Temple and Schur bounds for V₆ as a fan of 4 triangles

All 6 sites are V⁴⁺ (s = 1/2). H = Σ J Sᵢ·Sⱼ over 9 bonds (model values, cm⁻¹):
J = 200 on 1–2, 4–5
J = 120 on 1–6, 2–6, 3–6, 4–6, 5–6
J = 40 on 2–3, 3–4
Bound E(S), the lowest energy of total spin S, and find the ground state's spin.

Bounds are rounded outwards (lower ones down, upper ones up), and the terms of Schur's sum are rounded up. Errors and differences come from the printed numbers.

With S(…) summing spins, H is H₀ = 200 S₁·S₂ + 200 S₄·S₅ + 120 S(1…5)·S₆ plus V = 40 S₂·S₃ + 40 S₃·S₄. If S(1,2), S(4,5), S(1,2,4,5) and S(1…5) have spins a, b, c and d, H₀ has Kambe's levels ε = 100 a(a+1) + 100 b(b+1) − 60 d(d+1) + 60 S(S+1) − 345. Piece by piece,
  40 S₃·S(2,4) ≥ −40×(1/2)×(1 + 1) = −40
So V ≥ −40.

By Weyl, a sector's nth level is at least its nth ε − 40; ρ is this bound for n = 2. Its first Kambe state has ⟨H⟩ = η ≥ E, where each bond of V adds J × projection factors × the dot product of the groups it joins. V's squared elements w to other states follow from 6j symbols, and only nonzero ones are listed. Temple gives E ≥ η − Σw/(ρ − η) if η < ρ. The Schur complement gives E ≥ L if L < ρ and Σ w/(ε − 40 − L) ≤ η − L.

S = 0, 5 multiplets: (a, b, c, d) = (0, 0, 0, 1/2) at ε = −390, (0, 1, 1, 1/2) at −190, (1, 0, 1, 1/2) at −190, (1, 1, 0, 1/2) at 10, …
  η = −390 + 0 + 0 = −390, and ρ = −230.
  To (0, 1, 1, 1/2) at −190: w = 40²×3/16 = 300
  To (1, 0, 1, 1/2) at −190: w = 40²×3/16 = 300
  Temple: E ≥ −390 − 600/160 ≥ −393.75.
  Schur: L = −393.67 works, as 300/163.67 + 300/163.67 ≤ 1.833 + 1.833 = 3.666 ≤ 3.67.

S = 1, 9 multiplets: (a, b, c, d) = (0, 0, 0, 1/2) at ε = −270, (0, 1, 1, 3/2) at −250, (1, 0, 1, 3/2) at −250, (0, 1, 1, 1/2) at −70, …
  η = −270 + 0 + 0 = −270, and ρ = −290.
  To (0, 1, 1, 1/2) at −70: w = 40²×3/16 = 300
  To (1, 0, 1, 1/2) at −70: w = 40²×3/16 = 300
  Temple fails, as η ≥ ρ.
  Schur: L = −290.01 works, as 300/180.01 + 300/180.01 ≤ 1.667 + 1.667 = 3.334 ≤ 20.01. Only L < ρ stops L from rising, although V doesn't couple the first state to the second.

Diagonalization certifies −393.2826 ≤ E(0) ≤ −393.2825. Errors from that upper end, relative to η − E ≈ −390 + 393.2825 = 3.2825, with Schur and Ritz keeping the lowest Kambe states exactly:
  Weyl: ≥ −430 (1119%)
  Temple: ≥ −393.75 (14%)
  1 state: ≥ −393.67 (12%), ≤ −390 (100%)
  3 states: ≥ −393.2835 (0.030%), ≤ −393.2737 (0.27%)
With the true second level, about −211.98, in place of ρ, Temple's formula would give −390 − 600/178.02 ≈ −393.370, an error of 2.7%.

For other spins Weyl gives E(2) ≥ −150 from (1, 1, 2, 5/2), E(3) ≥ 210 from (1, 1, 2, 5/2). So S = 0 is lowest, by between −290.01 + 393.2825 = 103.2725 and −270 + 393.2826 = 123.2826 cm⁻¹.